Squares of differential operators for a position-dependent mass

(a) On the line, with p = −i d/dx, let H = (1/2)px²p + p² + x⁴ − 2x. Enclose E₀, the infimum of ⟨H⟩.
(b) As in (a), with H = (1/2)px²p + p² + 6x⁴ − 2x.

Bounds are rounded outwards (lower ones down, upper ones up). Gaps and percentages come from the rounded numbers as printed.

(a) H is real, so take ψ real. Products are reduced by parts: ∫fψψ′ = −½∫f′ψ².

The squares
  ‖x²ψ + (1/2)ψ′ − (1/2)ψ‖² = ⟨(1/4)p² + x⁴ − x² − x + 1/4⟩
  (1/2)‖xψ′‖² = ⟨(1/2)px²p⟩
  (3/4)‖ψ′ + (10/9)xψ − (5/9)ψ‖² = ⟨(3/4)p² + (25/27)x² − (25/27)x − 65/108⟩
  (2/27)‖xψ − (1/2)ψ‖² = ⟨(2/27)x² − (2/27)x + 1/54⟩
add up to ⟨H − 1/3⟩, so E₀ ≥ 1/3 > 0.333.

Mixing xψ′ into the squares does better:
  ‖x²ψ + (2/3)xψ′ + (1/6)ψ′ − (1/6)ψ‖² = ⟨(4/9)px²p + (2/9)pxp + (1/36)p² + x⁴ − (7/3)x² − (1/3)x + 5/36⟩
  (1/18)‖xψ′ − 2ψ′ − 3xψ + 2ψ‖² = ⟨(1/18)px²p − (2/9)pxp + (2/9)p² + (1/2)x² − (1/3)x − 2/9⟩
  (3/4)‖ψ′ + (14/9)xψ − (5/9)ψ‖² = ⟨(3/4)p² + (49/27)x² − (35/27)x − 101/108⟩
  (1/54)‖xψ − ψ‖² = ⟨(1/54)x² − (1/27)x + 1/54⟩
These add up to ⟨H − 1⟩, so E₀ ≥ 1.

The state e^(−5(x − 1/3)²/6) has ⟨px²p⟩ = 91/108, ⟨p²⟩ = 5/6, ⟨x⁴⟩ = 3907/8100 and ⟨x⟩ = 1/3, so E₀ ≤ 91/216 + 5/6 + 3907/8100 − 2/3 = 17339/16200 < 1.071.

So 1.000 ≤ E₀ ≤ 1.071, a gap of 3.6% of the height above the least value of H's Weyl symbol (1.99). Numerically (uncertified) E₀ ≈ 1.0515. On the same scale the lower bounds 0.333 and 1.000 miss it by 36% and 2.6%, and the upper by 0.98%.

(b) The squares
  6‖x²ψ + (1/10)ψ′ − (3/10)ψ‖² = ⟨(3/50)p² + 6x⁴ − (18/5)x² − (6/5)x + 27/50⟩
  (1/2)‖xψ′‖² = ⟨(1/2)px²p⟩
  (47/50)‖ψ′ + (90/47)xψ − (11/47)ψ‖² = ⟨(47/50)p² + (162/47)x² − (198/235)x − 4109/2350⟩
  (36/235)‖xψ + (5/36)ψ‖² = ⟨(36/235)x² + (2/47)x + 5/1692⟩
add up to ⟨H − 217/180⟩, so E₀ ≥ 217/180 > 1.205.

Mixing xψ′ into the squares does better:
  6‖x²ψ + (13/48)xψ′ + (1/16)ψ′ − (1/12)ψ‖² = ⟨(169/384)px²p + (13/64)pxp + (3/128)p² + 6x⁴ − (47/8)x² − (3/4)x + 17/96⟩
  (23/384)‖xψ′ − (39/23)ψ′ − (96/23)xψ + (28/23)ψ‖² = ⟨(23/384)px²p − (13/64)pxp + (507/2944)p² + (24/23)x² − (5/46)x − 901/2208⟩
  (37/46)‖ψ′ + (359/148)xψ − (81/296)ψ‖² = ⟨(37/46)p² + (128881/27232)x² − (29079/27232)x − 205967/108928⟩
  (117/1184)‖xψ − (29/78)ψ‖² = ⟨(117/1184)x² − (87/1184)x + 841/61568⟩
These add up to ⟨H − 877/416⟩, so E₀ ≥ 877/416 > 2.108.

The state e^(−4(x − 1/6)²/3) has ⟨px²p⟩ = 85/108, ⟨p²⟩ = 4/3, ⟨x⁴⟩ = 2851/20736 and ⟨x⟩ = 1/6, so E₀ ≤ 85/216 + 4/3 + 2851/3456 − 1/3 = 7667/3456 < 2.219.

So 2.108 ≤ E₀ ≤ 2.219, a gap of 4.3% of the height above the least value of H's Weyl symbol (2.60). Numerically (uncertified) E₀ ≈ 2.1964. On the same scale the lower bounds 1.205 and 2.108 miss it by 38% and 3.4%, and the upper by 0.87%.